Exactly solvable pieces for the spin-1 Heisenberg model on a planar tiling (3.5.3.5; 3.5.4.5; 4.5.4.5), J = (1, 1, 1)

Spins 1 sit on an infinite planar tiling with the polygons (3.5.3.5; 3.5.4.5; 4.5.4.5) around its vertices. Its 2D cell has five sites (A1, A2, B1, B2, C), and B2(1,0) is B2 shifted by (1,0) cells. Each cell's ten bonds form three symmetry classes:
class 1, J₁ = 1: A1–B1, A1–B2(1,0), A2–B1, A2–B2 (making chains)
class 2, J₂ = 1: B1–B2, B1–B2(1,0) (making chains)
class 3, J₃ = 1: A1–C(0,−1), A1–C(1,−1), A2–C, A2–C(−1,0) (making one-dimensional strands)
H = Σ J Sᵢ·Sⱼ counts each bond once, with ħ = 1. Bound the ground-state energy per site, e.

Decimal bounds are rounded outwards (lower ones down, upper ones up). Gaps and percentages come from the printed numbers.

Let cₖ be the mean of ⟨S·S⟩ over class k. The classes have 4/5, 2/5 and 4/5 bonds per site, so e = (4/5)c₁ + (2/5)c₂ + (4/5)c₃. An operator inequality on a small piece, averaged over its symmetry copies, constrains c₁, c₂ and c₃ in any state. Minimizing e under such constraints gives a lower bound. A piece's sites are numbered as listed, and a sum of spins shares its letter with its quantum number.

Single bonds allow −2 ≤ c₁, c₂, c₃ ≤ 1, so e ≥ −4, with the optimum c = (−2, −2, −2).

Stars.
(a) On the four-arm star {C, A2, A1(0,1), A2(1,0), A1(−1,1)}, K = S₂+S₃+S₄+S₅ and T = S₁+K give S₁·K = (1/2)T(T+1) − (1/2)K(K+1) − 1, with minimum −5 at (K, T) = (4, 3) (next −4 at (3, 2), then −3 at (2, 1)). Its four bonds of class 3 give 4c₃ ≥ −5, which the last optimum's −8 violates.
(b) The four-arm star {A1, B1, B2(1,0), C(0,−1), C(1,−1)} has the levels of (a). Its bonds 1–2, 1–3 (class 1) and 1–4, 1–5 (class 3) give 2c₁ + 2c₃ ≥ −5, which the last optimum's −8 violates.
(c) The four-arm star {B1, A1, A2, B2, B2(1,0)} has the levels of (a). Its bonds 1–2, 1–3 (class 1) and 1–4, 1–5 (class 2) give 2c₁ + 2c₂ ≥ −5, which the last optimum's −8 violates.
By (a), (b) and (c), e = (1/10)(4c₃) + (1/5)(2c₁ + 2c₃) + (1/5)(2c₁ + 2c₂) ≥ −1/2 − 1 − 1 = −5/2, now at c = (−5/4, −5/4, −5/4).

Simplices.
(d) On the triangle {A2, B1, B2}, T = S₁+S₂+S₃ gives S₁·S₂ + S₁·S₃ + S₂·S₃ = (1/2)T(T+1) − 3, with minimum −3 at T = 0 (next −2 at 1, then 0 at 2). Its bonds 1–2, 1–3 (class 1) and 2–3 (class 2) give 2c₁ + c₂ ≥ −3, which the last optimum's −15/4 violates.
By (a) and (d), e = (1/5)(4c₃) + (2/5)(2c₁ + c₂) ≥ −1 − 6/5 = −11/5, now at c = (−3/4, −3/2, −5/4).

Complete multipartite pieces gain nothing, as c = (−3/4, −3/2, −5/4) still satisfies the one inequality kept for these pieces: 4c₃ ≥ −6, from equal weights on the square {A1, A2(1,−1), C(0,−1), C(1,−1)} (opposite corners first).

Pieces with weighted inner bonds.
(e) On the 5-site piece {A1, C(0,−1), C(1,−1), B1, B2(1,0)}, K = S₄+S₅, L = S₂+S₃+K and T = S₁+L give 2S₁·L + S₄·S₅ = T(T+1) − L(L+1) + (1/2)K(K+1) − 4, with minimum −9 at (K, L, T) = (1, 3, 2) and (2, 4, 3) (next −8 at (0, 2, 1)). Its bonds 1–4, 1–5 (class 1), 4–5 (class 2) and 1–2, 1–3 (class 3), counted with their weights, give 4c₁ + c₂ + 4c₃ ≥ −9, which the last optimum's −19/2 violates.
(f) On the bow tie {B1, A1, B2(1,0), A2, B2}, K = S₂+S₃, L = S₄+S₅, M = K+L and T = S₁+M give 2S₁·M + S₄·S₅ + S₂·S₃ = T(T+1) − M(M+1) + (1/2)L(L+1) + (1/2)K(K+1) − 6, with minimum −8 at (K, L, M, T) = (1, 1, 2, 1), (1, 2, 3, 2) and (2, 2, 4, 3) (next −7 at (0, 1, 1, 0) and (0, 2, 2, 1)), up to swapping like groups of sites. Its bonds 1–2, 1–4, 2–3, 4–5 (class 1) and 1–3, 1–5 (class 2), counted with their weights, give 6c₁ + 4c₂ ≥ −8, which the last optimum's −21/2 violates.
By (a), (e) and (f), e = (3/25)(4c₃) + (2/25)(4c₁ + c₂ + 4c₃) + (2/25)(6c₁ + 4c₂) ≥ −3/5 − 18/25 − 16/25 = −49/25, now at c = (−4/5, −4/5, −5/4).

Trial states give upper bounds.
Point the spins in a plane, with A1 at 0°, A2 at 0°, B1 at 120°, B2 at 240°, C at 180° in every cell. Then c₁ = cos 120°, c₂ = cos 120° and c₃ = cos 180°, so e ≤ −7/5 = −1.4.
Put B2 and C down and A1, A2 and B1 up in every cell. Then 2 of 4, 2 of 2 and 4 of 4 bonds are antiparallel, so c = (0, −1, −1) and e ≤ −6/5 = −1.2.
On each antiparallel bond, with i up and j down, now apply exp(−2iθ SˣᵢSʸⱼ), and write s = sin θ, u = cos θ. These gates commute, and a partner of spin S shortens a site's mean spin by u^(2S). Summing 2S over a site's partners gives m = 6 (A1, A2), 4 (B1) and 8 (B2, C). With g = uᵐ⁻¹, a gated bond's ⟨S·S⟩ is multiplied by gᵢgⱼ + s(gᵢ + gⱼ), and any other's by u^(2S) for each partner that its ends don't share:
  c₁ = (1/2)u⁶ − (1/2)u¹² − (1/2)su⁵ − (1/2)su⁷
  c₂ = −u¹⁰ − su³ − su⁷
  c₃ = −u¹² − su⁵ − su⁷
At s = 0.18, c ≈ (−0.1205, −1.1799, −1.1469) and e ≤ −1.4858.
Or isolate the bonds {A1, B1}, {A2, B2} and {B1(0,1), B2(0,1)} and the square {C, C(1,0), A1(0,1), A2(1,0)}, repeated by (2,0) and (1,−1). Rotation-averaged ground states make all other bonds vanish. On {C, C(1,0), A1(0,1), A2(1,0)}, K = S₁+S₂, L = S₃+S₄ and T = K+L give K·L = (1/2)T(T+1) − (1/2)L(L+1) − (1/2)K(K+1), with minimum −6 at (K, L, T) = (2, 2, 0). So e ≤ (−3 × 2 − 6)/10 = −6/5 = −1.2.

Each row keeps the pieces above it, except in the last column. Gaps run from the exact fractions above to the −1.4858 of the gated state, relative to its magnitude.
pieces added | inequalities kept for these pieces (the strongest for each left side) | e ≥ | gap | e ≥ from these and single bonds
single bonds | 6 | −4.0000 | 169% | −4.0000
stars | 9 | −2.5000 | 68% | −2.5000
simplices | 1 | −2.2000 | 48% | −2.8000
complete multipartite pieces | 1 | −2.2000 | 48% | −3.6000
pieces with weighted inner bonds | 22 | −1.9600 | 32% | −2.0000
The last column also rests on:
  2c₁ + c₂ + 2c₃ ≥ −5, from weights 1 (1–2, 1–3, 1–4, 1–5, 4–5) on the 5-site piece {A1, C(0,−1), C(1,−1), B1, B2(1,0)}
  for simplices, e = (4/5)c₃ + (2/5)(2c₁ + c₂) ≥ −8/5 − 6/5 = −14/5
  for complete multipartite pieces, e = (4/5)c₁ + (2/5)c₂ + (1/5)(4c₃) ≥ −8/5 − 4/5 − 6/5 = −18/5
  for pieces with weighted inner bonds, e = (2/5)(2c₁ + c₂ + 2c₃) ≥ −2
Of the inequalities kept in all rows together, 25 aren't printed above, as no bound in the table needs them.

So −1.9600 ≤ e ≤ −1.4858. The gated state leaves slack 0.4124 in (a), 2.7505 in (e) and 2.5574 in (f). Multiplied by 3/25, 2/25 and 2/25, that is 10%, 46% and 43% of the gap of 0.4742 (99% in all, owing to rounding). With e ≤ −1.4858, single bonds and the lettered inequalities force c₁ ≤ 0.393; −1.250 ≤ c₃ ≤ −0.357.

Varying J₂ alone also uses:
  3c₁ + 4c₂ ≥ −7, from weights 2 (1–2, 1–3, 1–4) and 1 (3–4) on the tailed triangle {B1, B2, A1, B2(1,0)}
The bound is then a broken line:
J₂ | optimal c | e ≥
0 to 1/2 | (−3/2, 1, −1) | −2 + (2/5)J₂
1/2 to 4/3 | (−4/5, −4/5, −5/4) | −41/25 − (8/25)J₂
4/3 to 2 | (−1/3, −3/2, −5/4) | −19/15 − (3/5)J₂